Local energies of the spin-½ Ising trimerized chain with a field along x

Each cell n ∈ ℤ has spins aₙ, bₙ and cₙ of length ½ (ħ = 1), and

H = Σₙ [−aᶻₙbᶻₙ − bᶻₙcᶻₙ − 0.75 cᶻₙaᶻₙ₊₁ − 0.5 (aˣₙ + bˣₙ + cˣₙ)].

Bound the ground-state energy per cell, e, by Barta's inequality with Jastrow functions.

Bounds are rounded outwards (lower ones down, upper ones and ⟨H⟩ up), but a fraction's decimal after ≈ is rounded to the nearest. Gaps come from the printed bounds.

No off-diagonal element in the z basis is positive. The ground state is then nonnegative, so for any ψ > 0, e is an average of the local energy Hψ/ψ per cell over configurations, and at least its minimum. A pattern lists the sites in the order a₁, b₁, c₁, a₂, … and repeats.

For ψ = 1 the local energy is −1.4375 on ↑↑↑, −0.5625 on ↑↑↓, −0.4375 on ↑↓↑, −1 on ↑↑↑↑↑↓ and −1.0625 on ↑↑↑↓↓↓, and a search of all patterns finds nothing lower than −1.4375.

For ψ = Πₙ u^(2 (aᶻₙbᶻₙ + bᶻₙcᶻₙ + cᶻₙaᶻₙ₊₁)), lowering aᶻₙ multiplies ψ by u^(−2cᶻₙ₋₁ − 2bᶻₙ); lowering bᶻₙ, by u^(−2aᶻₙ − 2cᶻₙ); lowering cᶻₙ, by u^(−2bᶻₙ − 2aᶻₙ₊₁) (with the values before the move).

pattern | local energy | at u = 3/2
↑↑↑ | −0.6875 − 0.75u⁻² | −1.0208
↑↑↓ | −0.3125 − 0.25u² | −0.8750
↑↓↑ | −0.1875 − 0.25u² | −0.7500
↑↑↑↑↑↓ | −0.5 − 0.375u⁻² − 0.125u² | −0.9479
↑↑↑↓↑↓ | −0.0625 − 0.125u⁻² − 0.375u² | −0.9618
↑↓↑↓↑↓ | 0.6875 − 0.75u² | −1.0000

Each piece of the local energy depends on at most three consecutive spins, so a configuration is a path through overlapping words, and the lowest is a cycle. The table shows a few, including the lowest from a search of them all, the pattern ↑↑↑, so e ≥ −49/48 ≈ −1.0208.

For ψ = Πₙ u^(2 (aᶻₙbᶻₙ + bᶻₙcᶻₙ)) v^(2 aᶻₙcᶻₙ) w^(2 (bᶻₙaᶻₙ₊₁ + cᶻₙbᶻₙ₊₁)) t^(2 cᶻₙaᶻₙ₊₁), lowering aᶻₙ multiplies ψ by u^(−2bᶻₙ) v^(−2cᶻₙ) w^(−2bᶻₙ₋₁) t^(−2cᶻₙ₋₁); lowering bᶻₙ, by u^(−2aᶻₙ − 2cᶻₙ) w^(−2cᶻₙ₋₁ − 2aᶻₙ₊₁); lowering cᶻₙ, by u^(−2bᶻₙ) v^(−2aᶻₙ) w^(−2bᶻₙ₊₁) t^(−2aᶻₙ₊₁).

pattern | local energy | at u = 3/2, v = 9/8, w = 9/8, t = 7/5
↑↑↑ | −0.6875 − 0.25u⁻²w⁻² − 0.5u⁻¹v⁻¹w⁻¹t⁻¹ | −0.96342
↑↑↓ | −0.0625 − 0.25(u⁻¹vw⁻¹t + uvwt) | −0.9603
↑↓↑ | 0.3125 − 0.5uv⁻¹wt⁻¹ − 0.25u²w² | −0.9351
↑↑↑↑↑↓ | −0.25 − 0.125(u⁻² + u⁻¹v⁻¹w⁻¹t⁻¹ + u⁻¹v⁻¹w⁻¹t + u⁻¹vw⁻¹t⁻¹ + w⁻² + uvwt) | −0.9353

With words of five spins, the search finds no cycle below the pattern ↑↑↑, so e ≥ −0.9635.

A matrix-product state of bond dimension 32 gives e ≤ −0.9201. Each row below optimizes one factor for every product of z components of its type and of even degree. Distances count places in the order above. The factors printed above were simplified, so a row of the same type can do better. A gap is the distance to −0.9201 as a fraction of |e| ≈ 0.9201.

products | factors | e ≥ | gap | some lowest patterns | ⟨H⟩ in ψ | time
pairs, distance ≤ 1 | 3 | −1.018 | 11% | ↑↑↑, ↓↓↓, ↑↓↑↓↑↓ | −0.903 | 0.01 s
pairs, distance ≤ 2 | 6 | −0.961 | 4.4% | ↑↑↑, ↑↓↑, ↑↓↓ | −0.9147 | 0.02 s
pairs, distance ≤ 3 | 9 | −0.946 | 2.8% | ↑↑↑, ↓↓↓, ↑↑↑↓↑↑↑↑↓ | −0.9170 | 0.03 s
pairs, distance ≤ 4 | 12 | −0.942 | 2.4% | ↑↑↑, ↓↓↓, ↑↑↑↑↓↓ | −0.9172 | 0.09 s
pairs, distance ≤ 5 | 15 | −0.940 | 2.2% | ↑↑↑, ↓↓↓, ↑↑↑↑↓↓ | −0.9172 | 0.2 s
pairs, distance ≤ 6 | 18 | −0.939 | 2.1% | ↑↑↑, ↓↓↓, ↑↑↑↓↓↓ | not computed | 0.9 s
degree ≤ 4, distance ≤ 3 | 12 | −0.942 | 2.4% | ↑↑↑, ↓↓↓, ↑↑↑↓↑↓ | −0.9179 | 0.06 s
degree ≤ 4, distance ≤ 4 | 24 | −0.933 | 1.4% | ↑↑↑, ↓↓↓, ↑↑↑↓↑↓ | −0.9190 | 0.4 s

So local energies and that state give −0.933 ≤ e ≤ −0.9201. The lower bound comes from the optimized factors of the row “degree ≤ 4, distance ≤ 4”, by a separate certificate that is not printed. For comparison, locally translation-invariant density matrices on seven spins give e ≥ −0.9259 (0.2 s), a gap of 0.0058, which is 2.2 times narrower than the 0.0129 of local energies. Altogether, with those density matrices, −0.9259 ≤ e ≤ −0.9201.